Certified correlations of a spin-(1, ½) Heisenberg strip with two sites and one pentagon per cell

Each cell n ∈ ℤ has spins aₙ and bₙ of lengths 1 and ½ (ħ = 1), and

H = Σₙ [aₙ·bₙ − 0.5 aₙ·aₙ₊₁ + bₙ·bₙ₊₂].

Bound the mean of O = bₙ·bₙ₊₁, averaged over n, in every ground state, and then other correlations.

Bounds are rounded outwards (lower ones down, upper ones up). Widths come from the printed bounds.

The spectrum of O runs from −0.75 to 0.25. A matrix-product state of bond dimension χ = 48 has energy at most U = −1.3155 per cell. A ground state of H is a trial state for H + tΣₙO, so if that operator's energy is at least L(t), then t⟨O⟩ ≥ L(t) − U.

For t = 1, that operator is the sum of the translates of

K = 0.43 a₁·b₁ + 0.14 a₂·b₂ + 0.43 a₃·b₃ − 0.25 a₁·a₂ − 0.25 a₂·a₃ + b₁·b₃ + 0.5 b₁·b₂ + 0.5 b₂·b₃.

The lowest sectors of K begin at −1.285 for total spin ½, −1.440 for 3/2 and −1.430 for 5/2. So ⟨O⟩ ≥ (−1.440 + 1.3155)/1 ≥ −0.125.

For t = −2, take

K = 0.3 a₁·b₁ + 0.4 a₂·b₂ + 0.3 a₃·b₃ − 0.25 a₁·a₂ − 0.25 a₂·a₃ + b₁·b₃ − b₁·b₂ − b₂·b₃.

The lowest sectors of K begin at −1.468 for total spin ½, −1.6791 for 3/2 and −1.601 for 5/2. So ⟨O⟩ ≤ (−1.680 + 1.3155)/(−2) ≤ 0.183.

Averaged over translations, any state's density matrix on the consecutive sites b₁, a₂, b₂, a₃, b₃, a₄, b₄, a₅, b₅ (written b₁…b₅) has equal marginals on its first and last seven spins. Minimizing the energy over all such matrices, at round values of t picked with hindsight from the optimization below, gives:

t | L(t) | ⟨O⟩
−2 | −1.585 | ≤ 0.135
−1 | −1.435 | ≤ 0.120
−0.5 | −1.377 | ≤ 0.123
0.2 | −1.3201 | ≥ −0.023
0.5 | −1.307 | ≥ 0.017
1 | −1.300 | ≥ 0.015

With t optimized for each side, and shown rounded, the interval closes as follows. Each row rests on separate certificates, which are not printed. Widths are fractions of the operator's spectral range.

best cluster tried of each length, by L(0) | L(0) | best t (lower, upper) | ⟨O⟩ | width | time
b₁…b₃ | −1.452 | 1.548, −2.6 | −0.147 to 0.176 | 32% | 0.07 s
a₁…b₃ | −1.414 | 0.998, −2.84 | −0.095 to 0.168 | 26% | 0.1 s
a₁…a₄ | −1.382 | 0.72, −1.5 | −0.072 to 0.142 | 21% | 0.3 s
b₁…a₅ | −1.365 | 1.27, −1.17 | −0.024 to 0.130 | 15% | 0.8 s
b₁…b₅ | −1.334 | 0.67, −0.80 | 0.020 to 0.119 | 9.9% | 4 s

Without any U, b₁…b₅ allows −0.468 to 0.25; with U = −0.957 (χ = 1), −0.222 to 0.246; with U = −1.237 (χ = 2), −0.054 to 0.174; with U = −1.273 (χ = 4), −0.025 to 0.155; with U = −1.3069 (χ = 8), 0.009 to 0.128.

The same method bounds other means. The last two columns, from the density matrix that gives L(0) and from the trial state, are uncertified.

operator | spectral range | proved on b₁…b₅ | width | at L(0) | trial state
aₙ·bₙ | 1.5 | −0.955 to −0.694 | 17% | −0.879 | −0.906
aₙ·aₙ₊₁ | 3 | 0.472 to 0.733 | 8.7% | 0.600 | 0.613
bₙ·bₙ₊₂ | 1 | −0.281 to −0.044 | 24% | −0.154 | −0.103
bₙ·aₙ₊₁ | 1.5 | −0.346 to −0.096 | 17% | −0.218 | −0.232
bₙ·bₙ₊₁ | 1 | 0.020 to 0.119 | 9.9% | 0.072 | 0.079
bₙ·aₙ₊₂ | 1.5 | −0.066 to 0.233 | 20% | 0.097 | 0.044
aₙ·aₙ₊₂ | 3 | −0.272 to 0.430 | 23% | 0.124 | 0.217
bₙ·aₙ₊₃ | 1.5 | −0.178 to 0.301 | 32% | 0.056 | −0.017
aₙ·aₙ₊₃ | 3 | −0.677 to 0.533 | 40% | 0.132 | 0.273

These averages over n have consequences. The spins aₙ and bₙ are entangled for at least some n, as −0.694 < −0.5, the limit for separable states. The signs of ⟨bₙ·aₙ₊₂⟩, ⟨aₙ·aₙ₊₂⟩, ⟨bₙ·aₙ₊₃⟩ and ⟨aₙ·aₙ₊₃⟩ stay open.